Proving the ground-state spin of a seven-site cluster with 10 bonds as a site energy varies

The seven sites have one orbital each, and the 10 bonds are 1–2–…–7, 1–5, 2–6, 2–7 and 4–7. The Hamiltonian is H = −t Σ hᵢⱼ + U Σ nᵢ↑nᵢ↓ + V Σ (nᵢ − 1)(nⱼ − 1), where hᵢⱼ = Σσ (c†ᵢσ cⱼσ + h.c.) hops along a bond. Here t = 1, U = 12 and V = 1.5 on the bonds, so energies are in units of t.

Let H(λ) be this Hamiltonian with the energy of sites 1 and 3 lowered by λ. E(S) is the finite model's lowest energy with four electrons and total spin S. Which spin is lowest at each point of 0 ≤ λ ≤ 1.5?

Lower bounds are rounded down (after a tiny safety margin that can shift even round values), intervals where the spin is proved are rounded inwards, and those that contain a crossing outwards. Percentages come from the printed intervals.

Values on a grid prove nothing in between, but each E is a minimum of functions linear in λ, and so is concave. It therefore lies above the chord through any two lower bounds, between their points, and below the straight line ⟨H(λ)⟩ of any one trial state, whose slope is that state's occupation of the shifted sites, with a minus sign. The lower bounds below come from verified Cholesky factorizations (the numbers of multiplets are 196 for S = 0 and 210 for S = 1; 0.5 s in all), and the lines from the lowest state at each point, rounded upwards.

λ | E(0) ≥ | line above E(0) | E(1) ≥ | line above E(1) | other spins ≥
0 | −4.3697 | −4.3696 − 0.6712λ | −4.3955 | −4.3954 − 0.7039λ | −3.5441
0.5 | −4.7673 | −4.2983 − 0.9379λ | −4.7919 | −4.3488 − 0.8859λ | −3.9962
0.7 | −4.9688 | −4.2122 − 1.0807λ | −4.9776 | −4.2958 − 0.9738λ | −4.2063
0.77 | −5.0464 | −4.1727 − 1.1345λ | −5.0470 | −4.2678 − 1.0118λ | −4.2839
0.8 | −5.0808 | −4.1544 − 1.1578λ | −5.0777 | −4.2533 − 1.0303λ | −4.3177
1 | −5.3276 | −4.0191 − 1.3083λ | −5.3001 | −4.0857 − 1.2143λ | −4.5530
1.22 | −5.6312 | −3.868 − 1.4451λ | −5.5957 | −3.8225 − 1.4533λ | −4.8303
1.5 | −6.0542 | −3.7025 − 1.5677λ | −6.0247 | −3.6366 − 1.592λ | −5.2095

The lines above E(1) from λ = 0 and 0.5 meet at λ ≈ 0.256, at a height of −4.5756. The nearest rival chord, under E(0), is at −4.5733 there and clears both ends too, so S = 1 on that whole interval. Between λ = 0.8 and 0.77, the chord under E(1) minus the line −4.1544 − 1.1578λ above E(0) goes from 0.00294 to −0.001094, which gives S = 0 from 0.8 down to 0.779. The points were chosen one at a time, each near the middle of a long stretch that was still open. Using every interval's chords and the lines from its two ends, they decide this much:

point added | proved | share of the range left open
0 and 1.5 | S = 1 on (0, 0.06); S = 0 on (1.44, 1.5) | 92%
1 | S = 1 on (0, 0.1); S = 0 on (0.94, 1.19) and (1.26, 1.5) | 61%
0.5 | S = 1 on (0, 0.6); S = 0 on (0.91, 1.19) and (1.26, 1.5) | 25%
0.8 | S = 1 on (0, 0.65); S = 0 on (0.79, 1.19) and (1.26, 1.5) | 14%
0.7 | S = 1 on (0, 0.763); S = 0 on (0.782, 1.193) and (1.253, 1.5) | 5.3%
1.22 | S = 1 on (0, 0.763); S = 0 on (0.782, 1.5) | 1.3%
0.77 | S = 1 on (0, 0.7736); S = 0 on (0.7767, 1.5) | 0.21%

The triplet and the singlet cross somewhere in 0.7736 ≤ λ ≤ 0.7767. At λ = 0.77 their lines' slopes are −1.0118 and −1.1345, so raising λ favours the singlet.